Building Bazley's bound for ¹A₁, ³A₁ and ³B₂ in two electrons on charges 3/2, 1/2 and 1/2 (equilateral triangle, R = 1.5 bohr)

Two electrons move in the continuum around fixed point charges: X(1), X(2) and X(3) form an equilateral triangle of side R, where R = 1.5. In atomic units Ĥ = h₁ + h₂ + 1/r₁₂, with h = −∇²/2 − (3/2)/r_X(1) − (1/2)/r_X(2) − (1/2)/r_X(3). Energies omit the Coulomb energy among the centres, (1/4)/1.5 + 2·(3/4)/1.5 ≈ 1.167. The point group is C2v, with X(1) at (0, 0, 0.52), X(2) at (0, 0.75, −0.78) and X(3) at (0, −0.75, −0.78). In each of the sectors ¹A₁ (totally symmetric), ³A₁ and ³B₂ (transforming like y), the levels are E₀ ≤ E₁ ≤ …, with each multiplet counted once. Which configurations carry the lower bound on E₀?

Bounds are rounded outwards (lower ones down, upper ones up). Gaps and percentages come from the printed numbers.

The states of h below −0.154 are counted by the eigenvalues above 1 of its Birman–Schwinger kernel. Expanding that in 1518 Sturmians, with a bound on the rest, shows that eigenvalue number 31 is at most 0.918, so there are only 30: 13×a₁ + 7×b₂ + 7×b₁ + 3×a₂. Gaussian orbitals |i⟩ approximate those, and 5×a₁ + 3×b₂ + 3×b₁ + a₂ more, marked °, allow for correlation. Bounds on their residuals prove h ≥ Σ eᵢ|i⟩⟨i| − 0.154(1 − P), where P projects on all 42. These are the main ones used below, with their radius about the centre of charge, their mean inverse distance from each kind of centre (which shows where they sit) and their e:

orbital | √⟨r²⟩ | ⟨1/r_X(1)⟩ | ⟨1/r_X(2)⟩ | e
1a₁ | 1.14 | 1.50 | 0.73 | −1.8105
2a₁ | 2.09 | 0.67 | 0.70 | −0.8560
1b₂ | 2.37 | 0.53 | 0.57 | −0.7373
3a₁ | 3.4 | 0.46 | 0.34 | −0.5808
4a₁ | 5.0 | 0.29 | 0.30 | −0.3663
2b₂ | 4.3 | 0.29 | 0.30 | −0.3594
3b₂ | 5.6 | 0.25 | 0.25 | −0.3315
7a₁ | 7.0 | 0.23 | 0.18 | −0.2836
7b₂ | 10 | 0.14 | 0.15 | −0.1885
13a₁ | 12 | 0.13 | 0.11 | −0.1677
14a₁° | 5.8 | 0.40 | 0.49 | −0.0724
8b₂° | 6.6 | 0.33 | 0.34 | −0.0695
17a₁° | 4.3 | 0.98 | 0.52 | 0.0596
10b₂° | 2.0 | 1.03 | 0.70 | 0.7875
18a₁° | 1.7 | 1.95 | 0.75 | 0.9553

Without repulsion a configuration has its bare energy, the sum of its e. A state with an electron outside P is only known to lie above −1.8105 − 0.154 = −1.9645, a ceiling on every bound from these orbitals. Bazley's projection restores part of the repulsion: by Cauchy–Schwarz, 1/r₁₂ is at least the operator that is (Q r₁₂ Q)⁻¹ on a set Q of configurations and 0 elsewhere, so that replacement lowers every level. A bound is set either by an eigenvalue of the matrix inside Q or by something left outside. Q starts from the lowest configuration. Each later step adds the lowest one outside if that holds the bound down, and otherwise the one that gains most at that step. The first few give a certificate: with their bare energies D on a diagonal and a rounded matrix M ≥ Q r₁₂ Q, completing squares in D + M⁻¹ − x leaves as many negative ones as there are eigenvalues below x. That is done with the exact M⁻¹ and shown rounded, without terms under 0.0005, and rounding M and x can leave it a little below the table's row for the same configurations. The conclusions use each table's last row, and not these short certificates.

¹A₁ has 18·19/2 (a₁⊗a₁) + 10·11/2 (b₂⊗b₂) + 10·11/2 (b₁⊗b₁) + 4·5/2 (a₂⊗a₂) = 291 configurations. From above, 256 correlated Gaussians give −2.7879, which leaves 0.8331 to recover from bare (1a₁)².

added to Q | its bare energy | bound set by | E₀ ≥ | recovered
(1a₁)² | −1.8105 − 1.8105 = −3.6210 | Q's matrix | −2.9088 | 85.5%
1a₁ 3a₁ | −1.8105 − 0.5808 = −2.3913 | Q's matrix | −2.8954 | 87.1%
1a₁ 17a₁° | −1.8105 + 0.0596 = −1.7509 | Q's matrix | −2.8854 | 88.3%
1a₁ 7a₁ | −1.8105 − 0.2836 = −2.0941 | Q's matrix | −2.8796 | 89.0%
1a₁ 13a₁ | −1.8105 − 0.1677 = −1.9782 | Q's matrix | −2.8737 | 89.7%
(2a₁)² | −0.8560 − 0.8560 = −1.7120 | Q's matrix | −2.8696 | 90.2%
1a₁ 2a₁ | −1.8105 − 0.8560 = −2.6665 | Q's matrix | −2.8667 | 90.5%
all 291 |  | Q's matrix | −2.8203 | 96.1%

For the first three, with x = −2.887:

rows of M | rows of M⁻¹, to four decimals | diagonal of D + M⁻¹ − x
1.405  −0.368  −0.234 | 0.7496  0.0974  0.0741 | 0.0156
−0.368  3.231  −0.523 | 0.0974  0.3310  0.0642 | 0.8267
−0.234  −0.523  3.053 | 0.0741  0.0642  0.3442 | 1.4803

The quadratic form is about 1.480(v₃ + 0.050v₁ + 0.043v₂)² + 0.824(v₂ + 0.114v₁)² + 0.0011v₁². Outside Q nothing is below 1a₁ 2a₁ at −2.6665, so E₀ ≥ −2.887, against the table's −2.8854.

³A₁ has 18·17/2 (a₁⊗a₁) + 10·9/2 (b₂⊗b₂) + 10·9/2 (b₁⊗b₁) + 4·3/2 (a₂⊗a₂) = 249 configurations. From above, 256 correlated Gaussians give −2.2242, which leaves 0.4423 to recover from bare 1a₁ 2a₁.

added to Q | its bare energy | bound set by | E₀ ≥ | recovered
1a₁ 2a₁ | −1.8105 − 0.8560 = −2.6665 | 1a₁ 3a₁ | −2.3913 | 62.2%
1a₁ 3a₁ | −1.8105 − 0.5808 = −2.3913 | Q's matrix | −2.2566 | 92.7%
2a₁ 3a₁ | −0.8560 − 0.5808 = −1.4368 | Q's matrix | −2.2524 | 93.6%
1a₁ 4a₁ | −1.8105 − 0.3663 = −2.1768 | Q's matrix | −2.2500 | 94.2%
2a₁ 17a₁° | −0.8560 + 0.0596 = −0.7964 | Q's matrix | −2.2477 | 94.7%
1a₁ 14a₁° | −1.8105 − 0.0724 = −1.8829 | Q's matrix | −2.2458 | 95.1%
1a₁ 18a₁° | −1.8105 + 0.9553 = −0.8552 | Q's matrix | −2.2439 | 95.5%
all 249 |  | Q's matrix | −2.2284 | 99.1%

For the first three, with x = −2.256:

rows of M | rows of M⁻¹, to four decimals | diagonal of D + M⁻¹ − x
2.45  −0.12  −0.37 | 0.4149  0.0172  0.0388 | 0.0044
−0.12  3.32  −0.19 | 0.0172  0.3027  0.0158 | 0.1674
−0.37  −0.19  4.04 | 0.0388  0.0158  0.2518 | 1.0710

The quadratic form is about 1.071(v₃ + 0.036v₁ + 0.015v₂)² + 0.167(v₂ + 0.100v₁)² + 0.0013v₁². Outside Q nothing is below 1a₁ 4a₁ at −2.1768, so E₀ ≥ −2.256, against the table's −2.2524.

³B₂ has 18·10 (a₁⊗b₂) + 10·4 (b₁⊗a₂) = 220 configurations. From above, 256 correlated Gaussians give −2.1333, which leaves 0.4145 to recover from bare 1a₁ 1b₂.

added to Q | its bare energy | bound set by | E₀ ≥ | recovered
1a₁ 1b₂ | −1.8105 − 0.7373 = −2.5478 | 1a₁ 2b₂ | −2.1699 | 91.2%
1a₁ 2b₂ | −1.8105 − 0.3594 = −2.1699 | Q's matrix | −2.1590 | 93.8%
1b₂ 3a₁ | −0.7373 − 0.5808 = −1.3181 | Q's matrix | −2.1549 | 94.8%
1a₁ 8b₂° | −1.8105 − 0.0695 = −1.8800 | Q's matrix | −2.1535 | 95.1%
1a₁ 10b₂° | −1.8105 + 0.7875 = −1.0230 | Q's matrix | −2.1520 | 95.5%
1a₁ 7b₂ | −1.8105 − 0.1885 = −1.9990 | Q's matrix | −2.1508 | 95.8%
1b₂ 17a₁° | −0.7373 + 0.0596 = −0.6777 | Q's matrix | −2.1498 | 96.0%
all 220 |  | Q's matrix | −2.1366 | 99.2%

For the first three, with x = −2.157:

rows of M | rows of M⁻¹, to four decimals | diagonal of D + M⁻¹ − x
2.58  0.00  −0.38 | 0.3928  0.0004  0.0355 | 0.0020
0.00  4.14  −0.05 | 0.0004  0.2416  0.0029 | 0.2287
−0.38  −0.05  4.21 | 0.0355  0.0029  0.2408 | 1.0797

The quadratic form is about 1.080(v₃ + 0.033v₁ + 0.003v₂)² + 0.229(v₂ + 0.001v₁)² + 0.0009v₁². Outside Q nothing is below 1a₁ 3b₂ at −2.1420, so E₀ ≥ −2.157, against the table's −2.1549.

Taking out of the full Q every configuration with an orbital of one symmetry lowers the bounds by:

orbitals | ¹A₁ | ³A₁ | ³B₂
a₁ | 0.8007 (to bare (1a₁)²) | 0.4381 (to bare 1a₁ 2a₁) | 0.4112 (to bare 1a₁ 1b₂)
b₂ | 0.0132 | 0.0027 | 0.4112 (to bare 1a₁ 1b₂)
b₁ | 0.0119 | 0.0021 | 0.0019
a₂ | 0.0003 | under 0.0001 | 0.0019

The full bounds took 22 s. In the vector that attains each (uncertified), the slack comes from the projected repulsion and from replacing h by e. Those two parts reach from the unrounded bound up to that vector's own true energy, and so need not add up to the gap to the Gaussians' upper bound. That gap is also given relative to the ionization energy (the ion's ground energy, from a separate trial function, less this level's upper bound: −1.810 + 2.787 = 0.977 for ¹A₁, −1.810 + 2.224 = 0.414 for ³A₁, −1.810 + 2.133 = 0.323 for ³B₂).

sector | leading weights | true − projected repulsion | ⟨h₁ + h₂⟩ − bare | gap
¹A₁ | (1a₁)² 0.940, 1a₁ 3a₁ 0.024, 1a₁ 2a₁ 0.018 | 0.7531 − 0.7186 = 0.0345 | 0.0051 | 0.0324 (3.3%)
³A₁ | 1a₁ 2a₁ 0.928, 1a₁ 4a₁ 0.043, 1a₁ 3a₁ 0.012 | 0.4019 − 0.3986 = 0.0033 | 0.0025 | 0.0042 (1.0%)
³B₂ | 1a₁ 1b₂ 0.901, 1a₁ 3b₂ 0.086, 1a₁ 7b₂ 0.0036 | 0.3677 − 0.3649 = 0.0028 | 0.0017 | 0.0033 (1.0%)